Critical couplings of the tail 1/r⁴ with interior r, from Birman–Schwinger traces

In the continuum in three dimensions, H = −∇² − g v(r) (ħ = 1, mass ½), with v(r) = r for r < 1 and v(r) = 1/r⁴ beyond. Bound states with ℓ = 3 appear at couplings g₁ < g₂ < …. Bound the first two from the sums Tₙ = Σⱼ gⱼ⁻ⁿ, then repeat for ℓ = 4 and for ℓ = 5.

Bounds are rounded outwards (lower ones down, upper ones up). Percentages come from the printed numbers.

At zero energy and r < 1 the radial function is r³f, with f″ + 8f′/r = −g v f and f(0) = 1, and for r > 1 the decaying radial function is h/r⁴, with h″ − 6h′/r = −g v h and h(∞) = 1. They match when the Jost function D(g) = f h + (f′h − f h′)/7, at r = 1, vanishes. In f = Σ(−g)ⁿfₙ and h = Σ(−g)ⁿhₙ, each order multiplies by v and then turns r^p into r^(p+2)/((p + 2)(p + 9)) inside, and r^(−p) into r^(2−p)/((p − 2)(p + 5)) outside. With D = Σ(−g)ⁿdₙ:

f₁ = r³/30 and h₁ = 1/(18r²), so at r = 1, f₁ = 1/30, f₁′ = 1/10, h₁′ = −1/9
d₁ = 1/21 + 1/14 = 5/42 ≈ 0.1190476
f₂ = r⁶/2340 and h₂ = 1/(792r⁴), so at r = 1, f₂ = 1/2340, f₂′ = 1/390, h₂′ = −1/198
d₂ = 1/1260 + 1/315 + 1/504 = 1/168 ≈ 0.005952381
f₃ = r⁹/336960 and h₃ = 1/(61776r⁶), so at r = 1, f₃ = 1/336960, f₃′ = 1/37440, h₃′ = −1/10296
d₃ = 1/147420 + 1/19656 + 1/11880 + 1/33264 = 223/1297296 ≈ 0.0001718960
d₄ = 205/62270208, d₅ = 4973/109862438400, d₆ ≈ 4.707702×10⁻¹⁰

Decimals are shown rounded, and later steps use unrounded values. D is the determinant Π(1 − g/gⱼ) of a positive kernel, so T₁ = d₁, T₂ = d₁T₁ − 2d₂, and so on by Newton's identities:

T₂ = 25/1764 − 1/84 = 1/441 ≈ 0.002267574
T₃ = 5/18522 − 5/7056 + 223/432432 = 34/441441 ≈ 0.00007702049
T₄ = 85/9270261 − 1/74088 + 1115/54486432 − 205/15567552 = 5281/1779890112 ≈ 2.967037×10⁻⁶
T₅ ≈ 1.189616×10⁻⁷, T₆ ≈ 4.839743×10⁻⁹

Positivity means Tₙ^(−1/n) < g₁ < Tₙ₋₁/Tₙ. By Bonferroni's inequalities, the first zero of D cut off at order n is a lower bound for odd n and an upper one for even n. A validated node count gives 24.3425 < g₁ < 24.3426, and brackets give each printed bound's relative error, from the middle of that interval.

n | Tₙ^(−1/n) | Tₙ₋₁/Tₙ | zero at order n
1 | 8.4 (65%) | none | 8.4 (65%)
2 | 21.0 (14%) | 52.5 (116%) | none
3 | 23.50 (3.5%) | 29.5 (21%) | 14.5 (40%)
4 | 24.09 (1.0%) | 26.0 (6.8%) | none
5 | 24.261 (0.34%) | 24.95 (2.5%) | 20.3 (17%)
6 | 24.314 (0.12%) | 24.59 (1.0%) | none

Four traces also define a 2×2 Ritz problem, (T₁ − gT₂)(T₃ − gT₄) = (T₂ − gT₃)², or g² − (818103/3646)g + 9225216/1823 = 0. Its roots G₁ ≈ 25.4361 and G₂ ≈ 198.95 give g₁ ≤ 25.5, 1.4 times closer than T₃/T₄, and g₂ ≤ 199. Taking G₂⁻⁴ ≈ 6.38×10⁻¹⁰ out of T₄ raises that trace's bound from 24.0945 to g₁ ≥ 24.0958, which removes 0.52% of its error. Taking G₁⁻³ ≈ 0.000060764 out of T₃ gives g₂ ≥ 39.4, which is 30% below the node count's g₂ ≈ 56.256.

For ℓ = 4, the divisors are (p + 2)(p + 11) and (p − 2)(p + 7), and D = f h + (f′h − f h′)/9:
f₁ = r³/36 and h₁ = 1/(22r²), so at r = 1, f₁ = 1/36, f₁′ = 1/12, h₁′ = −1/11
d₁ = 1/27 + 1/18 = 5/54 ≈ 0.09259259
f₂ = r⁶/3240 and h₂ = 1/(1144r⁴), so at r = 1, f₂ = 1/3240, f₂′ = 1/540, h₂′ = −1/286
d₂ = 1/1944 + 7/3564 + 1/792 = 10/2673 ≈ 0.003741115
f₃ = r⁹/524880 and h₃ = 1/(102960r⁶), so at r = 1, f₃ = 1/524880, f₃′ = 1/58320, h₃′ = −1/17160
d₃ = 1/262440 + 17/641520 + 1/23166 + 1/61776 = 673/7505784 ≈ 0.00008966418
d₄ = 4715/3242498688
T₂ = 25/2916 − 20/2673 = 35/32076 ≈ 0.001091158
T₃ = 175/1732104 − 25/72171 + 673/2501928 = 133/5629338 ≈ 0.00002362622
T₄ = 665/303984252 − 175/42869574 + 3365/405312336 − 4715/810624672 = 15815/26750614176 ≈ 5.912014×10⁻⁷
Then g² − 333.2826g + 11473.34 = 0, so 36.06 ≤ g₁ ≤ 39.0 and, from T₃, 52.9 ≤ g₂ ≤ 295.

For ℓ = 5, the divisors are (p + 2)(p + 13) and (p − 2)(p + 9), and D = f h + (f′h − f h′)/11:
f₁ = r³/42 and h₁ = 1/(26r²), so at r = 1, f₁ = 1/42, f₁′ = 1/14, h₁′ = −1/13
d₁ = 1/33 + 1/22 = 5/66 ≈ 0.07575758
f₂ = r⁶/4284 and h₂ = 1/(1560r⁴), so at r = 1, f₂ = 1/4284, f₂′ = 1/714, h₂′ = −1/390
d₂ = 1/2772 + 4/3003 + 1/1144 = 185/72072 ≈ 0.002566878
f₃ = r⁹/771120 and h₃ = 1/(159120r⁶), so at r = 1, f₃ = 1/771120, f₃′ = 1/85680, h₃′ = −1/26520
d₃ = 1/424116 + 19/1225224 + 1/40040 + 1/102960 = 1159/22054032 ≈ 0.00005255275
d₄ = 23/31135104
T₂ = 25/4356 − 185/36036 = 20/33033 ≈ 0.0006054552
T₃ = 50/1090089 − 925/4756752 + 1159/7351344 = 8/882453 ≈ 9.065639×10⁻⁶
T₄ = 20/29120949 − 925/595188594 + 5795/1455566112 − 23/7783776 = 15737/98933570736 ≈ 1.590663×10⁻⁷
Then g² − (6025565/12968)g + 36756720/1621 = 0, so 50.0 ≤ g₁ ≤ 55.5 and, from T₃, 67.9 ≤ g₂ ≤ 410.

In these two cases node counts give g₁ ≈ 36.659 and 51.243, and g₂ ≈ 75.937 and 98.110, so g₂/g₁ goes from 2.31 to 2.07 and 1.91. Bargmann's 1/T₁ now falls short of g₁ by 71% and 74%, and T₂^(−1/2) by 17% and 21%. These intervals don't order the second ℓ = 3 level and the first ℓ = 5 level, which the node count puts at g ≈ 56.256 and 51.243.